A one-particle bond with moving nuclei: masses 24, 12 and 1 and charges 2/3, 2/3 and −1

In the 3D continuum (ħ = 1), three particles with masses 24, 12 and 1 and charges 2/3, 2/3 and −1 have
H = p₁²/48 + p₂²/24 + p₃²/2 + 4/(9r₁₂) − 2/(3r₁₃) − 2/(3r₂₃).
E is the bottom of the spectrum at zero total momentum.

Final and intermediate bounds are rounded outwards (lower ones down, upper ones up) unless uncertified, with their coefficients and those of P rounded in the safe direction. Gaps come from the printed bounds.

1. Trial states. Any state's mean energy bounds E from above. With R = r₁₂, take ψ² = Rⁿ exp(−r₁₃ − r₂₃ − (b − 1)R). Integrating out particle 3 leaves R the weight (3 + 3R + R²)Rⁿ⁺²e^(−bR), and a factor 1/r₁₃ replaces the bracket by 3 + 3R. Below, the integrals are in units of n!/bⁿ⁺¹. By parts, ψ = e^(−F) has ⟨pᵢ²⟩ = ⟨∇ᵢ²F⟩/2. With ⟨1/r₂₃⟩ = ⟨1/r₁₃⟩, that gives ⟨p₃²⟩ = ⟨1/r₁₃⟩ and ⟨p₁²⟩ = ⟨p₂²⟩ = ⟨2/r₁₃ + 2(b − 1)/R − n/R²⟩/4. The kinetic energy is T = (17/32)⟨1/r₁₃⟩ + (2(b − 1)⟨1/R⟩ − n⟨1/R²⟩)/64, and the net attraction is V = (4/3)⟨1/r₁₃⟩ − (4/9)⟨1/R⟩. The best dilation gives −V²/(4T). A scan up to n = 24 suggests the last of these:
n = 0, b = 1.4: the norm is 6/1.4² + 18/1.4³ + 24/1.4⁴ ≈ 15.86839, and ⟨1/r₁₃⟩ ≈ (6/1.4² + 18/1.4³)/15.86839 ≈ 0.606299 and ⟨1/R⟩ ≈ (3/1.4 + 6/1.4² + 6/1.4³)/15.86839 ≈ 0.465748.
So T ≤ 0.32792, V ≥ 0.60139 and E ≤ −0.60139²/(4·0.32792) ≤ −0.2757.
n = 1, b = 1.9: the norm is 18/1.9² + 72/1.9³ + 120/1.9⁴ ≈ 24.69134, and ⟨1/r₁₃⟩ ≈ (18/1.9² + 72/1.9³)/24.69134 ≈ 0.627074, ⟨1/R⟩ ≈ (6/1.9 + 18/1.9² + 24/1.9³)/24.69134 ≈ 0.471546 and ⟨1/R²⟩ ≈ (3 + 6/1.9 + 6/1.9²)/24.69134 ≈ 0.316708.
So T ≤ 0.34145, V ≥ 0.62652 and E ≤ −0.62652²/(4·0.34145) ≤ −0.2873.
n = 5, b = 3.6: the norm is 126/3.6² + 1008/3.6³ + 3024/3.6⁴ ≈ 49.33128, and ⟨1/r₁₃⟩ ≈ (126/3.6² + 1008/3.6³)/49.33128 ≈ 0.635036, ⟨1/R⟩ ≈ (18/3.6 + 126/3.6² + 336/3.6³)/49.33128 ≈ 0.444421 and ⟨1/R²⟩ ≈ (3 + 18/3.6 + 42/3.6²)/49.33128 ≈ 0.227862.
So T ≤ 0.35568, V ≥ 0.64919 and E ≤ −0.64919²/(4·0.35568) ≤ −0.2962.

2. Fixed nuclei, from below. Dropping p₁² and p₂² can only lower E (Brattsev and Epstein). With r₁ and r₂ for r₁₃ and r₂₃, in units of length 3/2, and since 2/3 > 0.666, E is at least 4/9 times the least value of ε + 0.666/R, where ε is the lowest level of h = −∇²/2 − 1/r₁ − 1/r₂ with centres R apart. Put ξ = (r₁ + r₂)/R, η = (r₂ − r₁)/R, x = η² and ψ = (ξ + c)^σ·e^(−pξ)P(x), with σ = 2R/(2p) − 1. Then hψ/ψ + 2p²/R² = (GP/P − f)/(2r₁r₂), where y = 1/(ξ + c),
f = σ[2pc + σ + 1 − 2(p(c² − 1) + cσ)y + (σ − 1)(c² − 1)y²] and GP = (1 − x)(p²P − 2P′ − 4xP″) + 4xP′.
By Barta's inequality, P > 0 and GP ≥ P·max f prove that h is at least −2p²/R². P comes from the power series, and a polynomial is nonnegative on [0, 1] if its coefficients' running sums are.
R = 0.88, p = 0.768: σ = 1.76/1.536 − 1 ≈ 0.14583, and c = 0.93 gives f ≤ 0.3755 − 0.0092y + 0.0169y² ≤ 0.3755 for 0 < y ≤ 1/1.93. P = 1 + 0.107x has GP − 0.3755P = 0.000324 + 0.075108668x − 0.063111168x² ≥ 0. So R²ε ≥ −1.179648.
R = 1.8, p = 1.37: σ = 3.6/2.74 − 1 ≈ 0.31387, and c = 0.9 gives f ≤ 1.187 − 0.013y + 0.041y² ≤ 1.192 for 0 < y ≤ 1/1.9. P = 1 + 0.3424x + 0.0343x² has GP − 1.192P = 0.0001 + 0.00040976x + 0.06684151x² − 0.06437767x³ ≥ 0. So R²ε ≥ −3.7538.
R = 4.1, p = 2.58: σ = 8.2/5.16 − 1 ≈ 0.58915, and c = 0.896 gives f ≤ 3.661 − 0.022y + 0.048y² ≤ 3.663 for 0 < y ≤ 1/1.896. P = 1 + 1.49x + 0.56x² + 0.09x³ has GP − 3.663P = 0.0134 + 0.023766x + 0.258268x² + 0.321822x³ − 0.599076x⁴ ≥ 0. So R²ε ≥ −13.3128.

3. Between those distances. R²ε is concave, since in units of R the operator R²h is linear in R. So it lies above its chords, and for U = ε + 0.666/R:
R ≤ 0.58: the united atom gives R²ε ≥ −2R², and U ≥ −0.852.
0.58 to 0.88: R²ε ≥ 0.307 − 1.690R, so U ≥ 0.307/R² − 1.024/R ≥ −0.854, with the minimum at R ≈ 0.600.
0.88 to 1.8: R²ε ≥ 1.282 − 2.798R, so U ≥ 1.282/R² − 2.132/R ≥ −0.887, with the minimum at R ≈ 1.20.
1.8 to 4.1: R²ε ≥ 3.728 − 4.157R, so U ≥ 3.728/R² − 3.491/R ≥ −0.818, with the minimum at R ≈ 2.14.
R ≥ 4.1: ε rises with R (Lieb and Simon), so U ≥ −13.3128/4.1² ≥ −0.792.
So E ≥ −(4/9)·0.887 = −887/2250 ≥ −0.3943.

Result: −0.3943 ≤ E ≤ −0.2962. The gap is 33.1% of the trial state's total binding, 0.2962. The continuum starts with the atom of particles 1 and 3, at −0.96·(2/3)²/2 = −16/75. So the system is bound by at least 0.0828, against 0.0623 from n = 0. The exact fixed-nucleus curve, which guided each R and p, would give −0.360 as the lower bound (uncertified).

Second case. Three particles with masses 24, 12 and 1 and charges 0.8, 0.8 and −1 have
H = p₁²/48 + p₂²/24 + p₃²/2 + 0.64/r₁₂ − 0.8/r₁₃ − 0.8/r₂₃.

1. Trial states. The kinetic energy is T = (17/32)⟨1/r₁₃⟩ + (2(b − 1)⟨1/R⟩ − n⟨1/R²⟩)/64, and the net attraction is V = 1.6⟨1/r₁₃⟩ − 0.64⟨1/R⟩. The best dilation gives −V²/(4T). A scan up to n = 24 suggests the last of these:
n = 0, b = 1.24: the norm is 6/1.24² + 18/1.24³ + 24/1.24⁴ ≈ 23.4943, and ⟨1/r₁₃⟩ ≈ (6/1.24² + 18/1.24³)/23.4943 ≈ 0.56792 and ⟨1/R⟩ ≈ (3/1.24 + 6/1.24² + 6/1.24³)/23.4943 ≈ 0.40301.
So T ≤ 0.30474, V ≥ 0.65074 and E ≤ −0.65074²/(4·0.30474) ≤ −0.3473.
n = 1, b = 1.7: the norm is 18/1.7² + 72/1.7³ + 120/1.7⁴ ≈ 35.2510, and ⟨1/r₁₃⟩ ≈ (18/1.7² + 72/1.7³)/35.2510 ≈ 0.59242, ⟨1/R⟩ ≈ (6/1.7 + 18/1.7² + 24/1.7³)/35.2510 ≈ 0.41539 and ⟨1/R²⟩ ≈ (3 + 6/1.7 + 6/1.7²)/35.2510 ≈ 0.24412.
So T ≤ 0.32000, V ≥ 0.68202 and E ≤ −0.68202²/(4·0.32000) ≤ −0.3633.
n = 5, b = 3.3: the norm is 126/3.3² + 1008/3.3³ + 3024/3.3⁴ ≈ 65.1185, and ⟨1/r₁₃⟩ ≈ (126/3.3² + 1008/3.3³)/65.1185 ≈ 0.60842, ⟨1/R⟩ ≈ (18/3.3 + 126/3.3² + 336/3.3³)/65.1185 ≈ 0.40502 and ⟨1/R²⟩ ≈ (3 + 18/3.3 + 42/3.3²)/65.1185 ≈ 0.18906.
So T ≤ 0.33757, V ≥ 0.71425 and E ≤ −0.71425²/(4·0.33757) ≤ −0.3778.

2. Fixed nuclei, from below. With r₁ and r₂ for r₁₃ and r₂₃, in units of length 5/4, E is at least 0.64 times the least value of ε + 0.8/R, where ε is the lowest level of h = −∇²/2 − 1/r₁ − 1/r₂ with centres R apart.
R = 1, p = 0.856: σ = 2/1.712 − 1 ≈ 0.16822, and c = 0.92 gives f ≤ 0.4615 − 0.0078y + 0.0215y² ≤ 0.4633 for 0 < y ≤ 1/1.92. P = 1 + 0.134x has GP − 0.4633P = 0.001436 + 0.107368424x − 0.098186624x² ≥ 0. So R²ε ≥ −1.465472.
R = 2.1, p = 1.55: σ = 4.2/3.1 − 1 ≈ 0.35484, and c = 0.9 gives f ≤ 1.471 − 0.017y + 0.044y² ≤ 1.475 for 0 < y ≤ 1/1.9. P = 1 + 0.46x + 0.06x² has GP − 1.475P = 0.0075 + 0.06415x + 0.1505x² − 0.14415x³ ≥ 0. So R²ε ≥ −4.805.
R = 5, p = 3.03: σ = 10/6.06 − 1 ≈ 0.65017, and c = 0.9 gives f ≤ 4.619 − 0.012y + 0.044y² ≤ 4.625 for 0 < y ≤ 1/1.9. P = 1 + 2.27x + 1.23x² + 0.31x³ has GP − 4.625P = 0.0159 + 0.020993x + 0.063114x² + 3.139822x³ − 2.846079x⁴ ≥ 0. So R²ε ≥ −18.3618.

3. Between those distances. R²ε is concave, since in units of R the operator R²h is linear in R. So it lies above its chords, and for U = ε + 0.8/R:
R ≤ 0.64: the united atom gives R²ε ≥ −2R², and U ≥ −0.75.
0.64 to 1: R²ε ≥ 0.330 − 1.796R, so U ≥ 0.330/R² − 0.996/R ≥ −0.752, with the minimum at R ≈ 0.663.
1 to 2.1: R²ε ≥ 1.570 − 3.036R, so U ≥ 1.570/R² − 2.236/R ≥ −0.797, with the minimum at R ≈ 1.40.
2.1 to 5: R²ε ≥ 5.012 − 4.675R, so U ≥ 5.012/R² − 3.875/R ≥ −0.749, with the minimum at R ≈ 2.59.
R ≥ 5: ε rises with R (Lieb and Simon), so U ≥ −18.3618/5² ≥ −0.735.
So E ≥ −0.64·0.797 ≥ −0.5101.

Result: −0.5101 ≤ E ≤ −0.3778. The gap is 35.0% of the trial state's total binding, 0.3778. The continuum starts with the atom of particles 1 and 3, at −0.96·0.8²/2 = −0.3072. So the system is bound by at least 0.0706, against 0.0401 from n = 0. The exact fixed-nucleus curve would give −0.458 as the lower bound (uncertified).